Barta bounds for the 4fδ level of an electron and the charges 3 and −2 at R = 8

An electron in ℝ³ has H = −½Δ − 3/r_A + 2/r_B in atomic units, with A and B fixed 8 apart. With ξ = (r_A+r_B)/8 and η = (r_B−r_A)/8, 4fδ is ρ²e^(2iφ)f(ξ)g(η), in cylindrical ρ and φ, where f has no node and g has one node. We enclose its energy E without any integral.

Bounds are rounded outwards (lower ones down, upper ones up). Gaps come from the printed bounds.

For E = −(1/32)p², 2r_Ar_B(H−E) acts on fg as the sum of
X = −(ξ²−1)∂² − 6ξ∂ + p²(ξ²−1) − 8ξ and Y = −(1−η²)∂² + 6η∂ + p²(1−η²) − 40η.
X's lowest eigenvalue α and Y's second β grow with p and cancel at 4fδ, so α + β ≥ 0 at some p proves E ≥ −(1/32)p². Barta's inequality, applied between the nodes, keeps them within the ranges of Xf/f and Yg/g for trial functions with the right numbers of nodes. These ratios have poles unless Xf and Yg vanish at the nodes.

From below, take p = 1.46, t = (ξ−1)/(ξ+1) in [0,1), and f = (ξ+1)^(−0.26) e^(−1.46ξ)h(t). Then Xf/f has the term (2.92×2.74 − 8)ξ ≥ 0.0008, and the rest is 1.5392 + 0.4524t − [t(1−t)²h″ + (3 − 8.36t − 0.48t²)h′]/h. Put h = exp(∫v dt) with v = −0.051. That makes the rest
1.6922 + 0.0234t − 0.0193t² − 0.0026t³,
whose turning and end values are 1.6922 at t = 0, 1.6988 at 0.55 and 1.6938 at 1. Adding the ξ term's 0.0008, α ≥ 1.693.
Put g = (η−0.666)exp(∫v dη) with v = ℓ + (η−0.666)(−0.868 + 0.418η − 0.134η²), where ℓ ≈ 3.5907 has the least degree that makes Yg vanish at 0.666. Then Yg/g = 2.1316 − 40η − 2.1316η² − (1−η²)(16.2321 − 8.5435η + 5.1413η² − 2.2802η³ + 0.5645η⁴ − 0.1359η⁵ + 0.0180η⁶) + 6η(4.1687 − 1.1464η + 0.5072η² − 0.134η³) − (−12.5188 − 6.3453η + 1.468η² − 0.836η³ + 0.268η⁴), the last bracket coming from differentiating the factor (η−0.666). That is
−1.5817 − 0.0987η + 0.6128η² − 2.3838η³ + 3.5048η⁴ − 2.1443η⁵ + 0.5466η⁶ − 0.1359η⁷ + 0.0180η⁸,
which runs from 7.8632 at η = −1 to −1.6623 at 1. So β ≥ −1.663, α + β ≥ 0.03, and E ≥ −(1/32)(1.46)² ≥ −0.06662. Here and below, coefficients are shown rounded, but each step and value uses the exact ones.

From above, take p = 1.445, and f = (ξ+1)^(−0.232) e^(−1.445ξ)h(t). Then Xf/f has the term (2.89×2.768 − 8)ξ ≤ −0.00048, and the rest is 1.3665 + 0.4102t − [t(1−t)²h″ + (3 − 8.244t − 0.536t²)h′]/h. Put h = exp(∫v dt) with v = −0.048. That makes the rest
1.5105 + 0.0122t − 0.0211t² − 0.0023t³,
whose turning and end values are 1.5105 at t = 0, 1.5122 at 0.28 and 1.4992 at 1. Adding the ξ term's −0.00048, α ≤ 1.512.
Put g = (η−0.667)exp(∫v dη) with v = ℓ + (η−0.667)(−0.977 + 0.84η − 0.54η²), where ℓ ≈ 3.6047 has the least degree that makes Yg vanish at 0.667. Then Yg/g = 2.0880 − 40η − 2.0880η² − (1−η²)(16.5792 − 10.6860η + 10.9600η² − 8.2869η³ + 3.1007η⁴ − 1.2962η⁵ + 0.2916η⁶) + 6η(4.2563 − 1.5373η + 1.2002η² − 0.54η³) − (−12.7626 − 5.5294η + 0.874η² − 1.68η³ + 1.08η⁴)
= −1.7285 + 1.7535η − 6.5665η² + 6.4819η³ + 3.5393η⁴ − 6.9907η⁵ + 2.8091η⁶ − 1.2962η⁷ + 0.2916η⁸,
whose turning and end values are −1.6035 at η = −1, −5.9919 at −0.74, −1.5849 at 0.19, −1.6457 at 0.49, −1.5319 at 0.84 and −1.7065 at 1. So β ≤ −1.531, α + β ≤ −0.019, and E ≤ −(1/32)(1.445)² ≤ −0.06525.

At p = 1.46, α's floor 1.693 becomes 1.54 without the coefficient −0.051. At p = 1.46, β's floor −1.663 becomes −7.86 with the node 0.666 at 0.616, −9.90 with the node 0.666 at 0.716, −3.27 without the coefficient −0.868, −2.50 without the coefficient 0.418 and −1.74 without the coefficient −0.134.

Tuning p, the nodes and the polynomials in the two exponents, of the listed degrees in t and η, gives these bounds on E. It starts from a fit to the finite-difference results below. The slack is how far the floors lie under α and β at the true p.
degrees | lower | upper | gap/(−E) | slack under α, β | time
0, 1 | −0.0761 | −0.0132 | 95% | 0.2, 1 | 0.1 s
0, 2 | −0.0684 | −0.0508 | 27% | 0.2, 0.2 | 60 ms
1, 3 | −0.0663 | −0.0631 | 4.8% | 0.005, 0.03 | 70 ms
1, 4 | −0.06613 | −0.06556 | 0.86% | 0.005, 0.009 | 0.1 s
2, 5 | −0.06605 | −0.06589 | 0.24% | 4×10⁻⁵, 0.001 | 0.1 s
3, 7 | −0.0660377 | −0.0660289 | 0.013% | <10⁻⁶, 0.0001 | 0.2 s
4, 9 | −0.06603686 | −0.06603595 | 0.0014% | <10⁻⁶, 3×10⁻⁵ | 0.2 s

Finite differences, uncertified, give E ≈ −0.0660367 and α = −β ≈ 1.620, with g vanishing at η ≈ 0.666.